24 particles with the Riesz repulsion 1/r⁶ in a periodic 3D cell

24 identical classical particles lie in a periodic cell of volume 24, which is a 2 : 2 : 1 box. They and their images interact by v(r) = 1/r⁶. Enclose e₀, the least value of the energy per particle e.

Bounds are rounded outwards (lower ones down, upper ones up). Gaps come from the printed bounds.

The edges are 3.634, 3.634, 1.817, and the wave exp(2πik·x) with indices (n₁ n₂ n₃) has k² = q/13.208, where q = n₁² + n₂² + 4n₃². Take Ewald's split v = s + w with s = ∫ exp(−τr²) τ² dτ/Γ(3) over τ > π, and let a hat denote the Fourier transform. Then e = b + ½ Σ s(r) + ½ Σ m ŵ(k). The first sum is over a particle's partners and images, averaged over particles, and the second over k ≠ 0, with m = |Σ exp(2πik·x)|²/576. The constant is b = [ŵ(0) − w(0)]/2 = 2.58386. Both sums are nonnegative, so e₀ ≥ 2.58.

A Bravais lattice fits if its reciprocal basis has integer indices with determinant ±24. The best found are:
basis | q | first three r (partners) | ½ Σ s | ½ Σ m ŵ | e, at most
(0 0 2) (2 3 1) (2 −3 1) | 16, 17, 17 | 1.092 (8), 1.211 (2), 1.285 (4) | 0.7558 | 0.2921 | 3.6318
(1 −3 −1) (1 0 2) (4 0 0) | 14, 17, 16 | 1.041 (2), 1.092 (4), 1.146 (2) | 0.803 | 0.307 | 3.694
(1 −3 1) (3 −1 −1) (1 1 2) | 14, 14, 18 | 1.049 (2), 1.113 (8), 1.285 (2) | 0.812 | 0.315 | 3.711
(0 3 1) (2 −3 1) (2 3 −1) | 13, 17, 17 | 1.06 (4), 1.092 (4), 1.211 (2) | 0.846 | 0.322 | 3.752
The best of 304 numerical descents is lower by 0.0028. A particle's nearest partners average 8 at 1.09–1.10, 2 at 1.18 and 2 at 1.21, and its verified energy gives e₀ ≤ 3.6290.

Following Delsarte and Yudin, move a function g(x) = Σ g_k cos(2πk·x)/24 from the first sum to the second. Both stay nonnegative if g lies below s summed over images and g_k ≥ −ŵ(k), and the bound rises by [g₀ − g(0)]/2. Linear programs find g, and Taylor bounds on boxes prove the inequality. Gaps are relative to the 1.05 between b and the upper bound. Unused waves have g_k = 0, so their ½ Σ m ŵ is dropped, which is listed for the best trial on the same scale. The relaxed (dual) optimum can give an unused wave an impossible m ≤ −0.002, and the first with k² < 5.5 is named.
q up to | waves | lower bound | gap | dropped | violated | seconds
4 | 14 | 2.653 | 93% | 28% | m(1 0 1) = −0.32 | 0.1
9 | 70 | 3.130 | 48% | 28% | m(3 1 0) = −0.27 | 0.3
16 | 124 | 3.319 | 30% | 17% | m(1 0 2) = −0.048 | 0.4
32 | 376 | 3.5688 | 5.7% | under 0.1% | m(4 1 2) = −0.063 | 0.8
48 | 694 | 3.5910 | 3.6% | under 0.1% | m(5 5 1) = −0.094 | 2.7
64 | 1036 | 3.5921 | 3.5% | under 0.1% | m(5 2 3) = −0.080 | 2.8
So 3.5921 ≤ e₀ ≤ 3.6290.

Some waves of the best certificate, with m averaged over those related by symmetry (uncertified; 0 means zero within the solvers' tolerance):
indices | number | q | k | ŵ | ŵ + g_k | m, relaxed | m, trial
(1 0 0) | 4 | 1 | 0.275 | 6.36 | 9.42 | 0 | 0
(1 1 0) | 4 | 2 | 0.389 | 4.27 | 6.51 | 0 | 0
(0 0 1) | 2 | 4 | 0.550 | 2.10 | 3.21 | 0 | 0
(2 1 1) | 16 | 9 | 0.825 | 0.434 | 0.456 | 0 | 0
(3 0 0) | 4 | 9 | 0.825 | 0.434 | 0.526 | 0 | 0
(3 1 0) | 8 | 10 | 0.870 | 0.322 | 0.338 | 0 | 0
(2 2 1) | 8 | 12 | 0.953 | 0.180 | 0.078 | 0 | 0
(3 0 1) | 8 | 13 | 0.992 | 0.135 | 0.027 | 0 | 0.0022
(3 2 0) | 8 | 13 | 0.992 | 0.135 | 0.042 | 0 | 0
(3 1 1) | 16 | 14 | 1.030 | 0.101 | 0 | 0.070 | 0.031
(0 0 2) | 2 | 16 | 1.101 | 0.0577 | 0 | 0.43 | 0.57
(4 0 0) | 4 | 16 | 1.101 | 0.0577 | 0 | 0.25 | 0.50
(1 0 2) | 8 | 17 | 1.135 | 0.0437 | 0.011 | 0 | 0.093
(3 2 1) | 16 | 17 | 1.135 | 0.0437 | 0 | 0.34 | 0.44
(4 1 0) | 8 | 17 | 1.135 | 0.0437 | 0 | 0.072 | 0
(1 1 2) | 8 | 18 | 1.167 | 0.0331 | 0 | 0.11 | 0
(3 3 0) | 4 | 18 | 1.167 | 0.0331 | 0 | 0.081 | 0
(2 0 2) | 8 | 20 | 1.231 | 0.0191 | 0.0073 | 0 | 0.030
(4 0 1) | 8 | 20 | 1.231 | 0.0191 | 0 | 0.17 | 0
(4 2 0) | 8 | 20 | 1.231 | 0.0191 | 0 | 0.019 | 0
Over all waves, and from unrounded values, the trial's ½ Σ (ŵ + g_k) m is 21% of the gap, with 11% from (1 0 2), and its pairs' s − g is the rest.

The infinite fcc crystal has e = 3.6135. That lies within the enclosure, so no frustration is proved.